Order of two Bloch levels at k = (1/2, 0, 1/2) in a body-centred tetragonal lattice with space group I4/mmm

A particle in the infinite continuum has H = −∇² + V, with

V = −0.6 C₁
C₁ = cos x cos z + cos y cos z

The coordinates are the phases bᵢ·r of the conventional cell's reciprocal basis, so ∇² = ∂x² + ∂y² + 0.75∂z², with energies in units of ħ²b₁²/2m. Reciprocal vectors G = (h, j, l) have integer entries with h + j + l even, and |G|² = h² + j² + 0.75l².

At Bloch vector k = (1/2, 0, 1/2), sector A is even under (x, y, z) → (−x, y, −z) and (x, −y, z). Sector B is even under (x, −y, z), and odd under (−x, −y, −z). Bound their lowest levels, E_A and E_B, and Δ = E_B − E_A.

Bounds are rounded outwards (lower ones down, upper ones up). Percentages, and bounds on Δ for this V, come from the printed numbers.

Term by term, V ≥ v = −(0.6×2) = −1.2.

Sector A has symmetrized waves of kinetic energy 0.4375, 1.4375, 1.9375, …, of which ten are needed.

function | kinetic energy t | mean square
f₁ = cos(x/2 + z/2) | 0.4375 | 1/2
f₂ = cos(x/2 − z/2) cos y | 1.4375 | 1/4
f₃ = cos(x/2 − 3z/2) | 1.9375 | 1/2
f₄ = cos(3x/2 − z/2) | 2.4375 | 1/2
f₅ = cos(x/2 + 3z/2) cos y | 2.9375 | 1/4
f₆ = cos(3x/2 + z/2) cos y | 3.4375 | 1/4
f₇ = cos(3x/2 + 3z/2) | 3.9375 | 1/2
f₈ = cos(x/2 + z/2) cos 2y | 4.4375 | 1/4
f₉ = cos(3x/2 − 3z/2) cos y | 4.9375 | 1/4
f₁₀ = cos(x/2 − 3z/2) cos 2y | 5.9375 | 1/4

C₁f₁ = (1/4) f₁ + (1/2) f₂ + (1/4) f₃ + (1/4) f₄ + (1/2) f₅ + (1/4) f₇
Vf₁ = −0.15 f₁ − 0.3 f₂ − 0.15 f₃ − 0.15 f₄ − 0.3 f₅ − 0.15 f₇
C₁f₂ = (1/4) f₁ + (1/4) f₂ + (1/4) f₃ + (1/4) f₅ + (1/4) f₆ + (1/4) f₈ + (1/4) f₉ + (1/4) f₁₀
Vf₂ = −0.15 f₁ − 0.15 f₂ − 0.15 f₃ − 0.15 f₅ − 0.15 f₆ − 0.15 f₈ − 0.15 f₉ − 0.15 f₁₀

So f₁ has energy θ = 0.4375 − 0.15 = 0.2875, and squared couplings (after normalization) w₂ = 0.3²/2 = 0.045, w₃ = 0.15² = 0.0225, w₄ = 0.15² = 0.0225, w₅ = 0.3²/2 = 0.045 and w₇ = 0.15² = 0.0225. Orthogonal to f₁ and f₂, H ≥ t + v ≥ 1.9375 − 1.2 = 0.7375. So E = 0.118 is a lower bound if the Schur complement of H − E on f₁ and f₂ is nonnegative. Each other function lowers that by at most the product of its couplings over t + v − E, which leaves 1/2 × [[a, b], [b, c]], with
a = 0.1695 − 0.0225/0.6195 − 0.0225/1.1195 − 0.045/1.6195 − 0.0225/2.6195 ≥ 0.0767
c = 0.58475 − 0.0225/0.6195 − 0.01125/1.6195 − 0.01125/2.1195 − 0.01125/3.1195 − 0.01125/3.6195 − 0.01125/4.6195 ≥ 0.527
|b| = |−0.15 − 0.0225/0.6195 − 0.0225/1.6195| ≤ 0.2003
As a > 0 and ac ≥ b², E_A ≥ 0.118. From above, f₁ + u f₂ has energy (0.2875 − 0.3 u + 0.64375 u²)/(1 + 0.5 u²), and u = 0.29 gives E_A ≤ 0.245.

Sector B starts at t = 0.4375, 1.4375, 1.9375, …, of which ten are needed.

function | t | mean square
g₁ = sin(x/2 + z/2) | 0.4375 | 1/2
g₂ = sin(x/2 − z/2) cos y | 1.4375 | 1/4
g₃ = sin(x/2 − 3z/2) | 1.9375 | 1/2
g₄ = sin(3x/2 − z/2) | 2.4375 | 1/2
g₅ = sin(x/2 + 3z/2) cos y | 2.9375 | 1/4
g₆ = sin(3x/2 + z/2) cos y | 3.4375 | 1/4
g₇ = sin(3x/2 + 3z/2) | 3.9375 | 1/2
g₈ = sin(x/2 + z/2) cos 2y | 4.4375 | 1/4
g₉ = sin(3x/2 − 3z/2) cos y | 4.9375 | 1/4
g₁₀ = sin(x/2 − 3z/2) cos 2y | 5.9375 | 1/4

C₁g₁ = −(1/4) g₁ + (1/2) g₂ − (1/4) g₃ + (1/4) g₄ + (1/2) g₅ + (1/4) g₇
Vg₁ = 0.15 g₁ − 0.3 g₂ + 0.15 g₃ − 0.15 g₄ − 0.3 g₅ − 0.15 g₇
C₁g₂ = (1/4) g₁ − (1/4) g₂ + (1/4) g₃ − (1/4) g₅ + (1/4) g₆ + (1/4) g₈ + (1/4) g₉ + (1/4) g₁₀
Vg₂ = −0.15 g₁ + 0.15 g₂ − 0.15 g₃ + 0.15 g₅ − 0.15 g₆ − 0.15 g₈ − 0.15 g₉ − 0.15 g₁₀

Here θ = 0.4375 + 0.15 = 0.5875, and w₂ = 0.3²/2 = 0.045, w₃ = 0.15² = 0.0225, w₄ = 0.15² = 0.0225, w₅ = 0.3²/2 = 0.045 and w₇ = 0.15² = 0.0225. Keeping g₁ and g₂, with E = 0.433 below 1.9375 − 1.2:
a = 0.1545 − 0.0225/0.3045 − 0.0225/0.8045 − 0.045/1.3045 − 0.0225/2.3045 ≥ 0.0083
c = 0.57725 − 0.0225/0.3045 − 0.01125/1.3045 − 0.01125/1.8045 − 0.01125/2.8045 − 0.01125/3.3045 − 0.01125/4.3045 ≥ 0.4784
|b| = |−0.15 + 0.0225/0.3045 + 0.0225/1.3045| ≤ 0.0589
As a > 0 and ac ≥ b², E_B ≥ 0.433. From above, g₁ + u g₂ has energy (0.5875 − 0.3 u + 0.79375 u²)/(1 + 0.5 u²), and u = 0.29 gives E_B ≤ 0.545.

So far 0.188 ≤ Δ ≤ 0.427, which already puts A lower. Now let P project on a sector's n functions of least kinetic energy, listed above or not. Ritz's upper bound ignores the rest. Schur's lower bound keeps the couplings to them, but lowers V to −1.2 among them. Aronszajn's lowers W = V + 1.2 ≥ 0 to WP(PWP)⁻¹PW, and also bounds the second level, which Temple's inequality needs.

sector | n | Ritz (upper) | Schur | Aronszajn | Temple | (upper − best lower)/splitting | time
A | 1 | 0.29 | 0.00 | 0.04 | −0.96 | 78% | 5 ms
A | 3 | 0.224 | 0.152 | 0.159 | 0.113 | 20% | 4 ms
A | 7 | 0.1837 | 0.1809 | 0.1810 | 0.1740 | 0.84% | 5 ms
A | 16 | 0.18160 | 0.18146 | 0.18146 | 0.18071 | 0.043% | 5 ms
A | 37 | 0.18148096 | 0.18148076 | 0.18148076 | 0.18147853 | 6.2×10⁻⁵% | 7 ms
B | 1 | 0.59 | 0.11 | 0.15 | no bound | 136% | 4 ms
B | 3 | 0.537 | 0.474 | 0.477 | 0.429 | 19% | 4 ms
B | 7 | 0.5055 | 0.5035 | 0.5035 | 0.4983 | 0.62% | 5 ms
B | 16 | 0.50416 | 0.50403 | 0.50404 | 0.50332 | 0.037% | 5 ms
B | 37 | 0.50405561 | 0.50405547 | 0.50405548 | 0.50405382 | 4.0×10⁻⁵% | 8 ms

Hence 0.32257452 ≤ Δ ≤ 0.32257485, and A is lower. Among all the levels at this k (uncertified), E_A is band 1 and E_B is band 2.

First-order perturbation theory gives Δ = 0.3. Second order gives 0.2875 − 0.045/1 − 0.0225/1.5 − 0.0225/2 − 0.045/2.5 − 0.0225/3.5 ≈ 0.1918 for A, which is provably too high, by about 3.2% of |Δ|. For B it gives 0.5875 − 0.045/1 − 0.0225/1.5 − 0.0225/2 − 0.045/2.5 − 0.0225/3.5 ≈ 0.4918, which is provably too low, by about 3.8% of |Δ|.

With λV in place of V, second order predicts Δ ≈ 0.3 λ.

λ | predicted | certified Δ
−1 | −0.300 | [−0.323, −0.322]
0.25 | 0.0750 | [0.0754, 0.0755]
0.5 | 0.150 | [0.153, 0.154]
1 | 0.300 | [0.322, 0.323]
2 | 0.600 | [0.725, 0.726]
4 | 1.20 | [1.56, 1.57]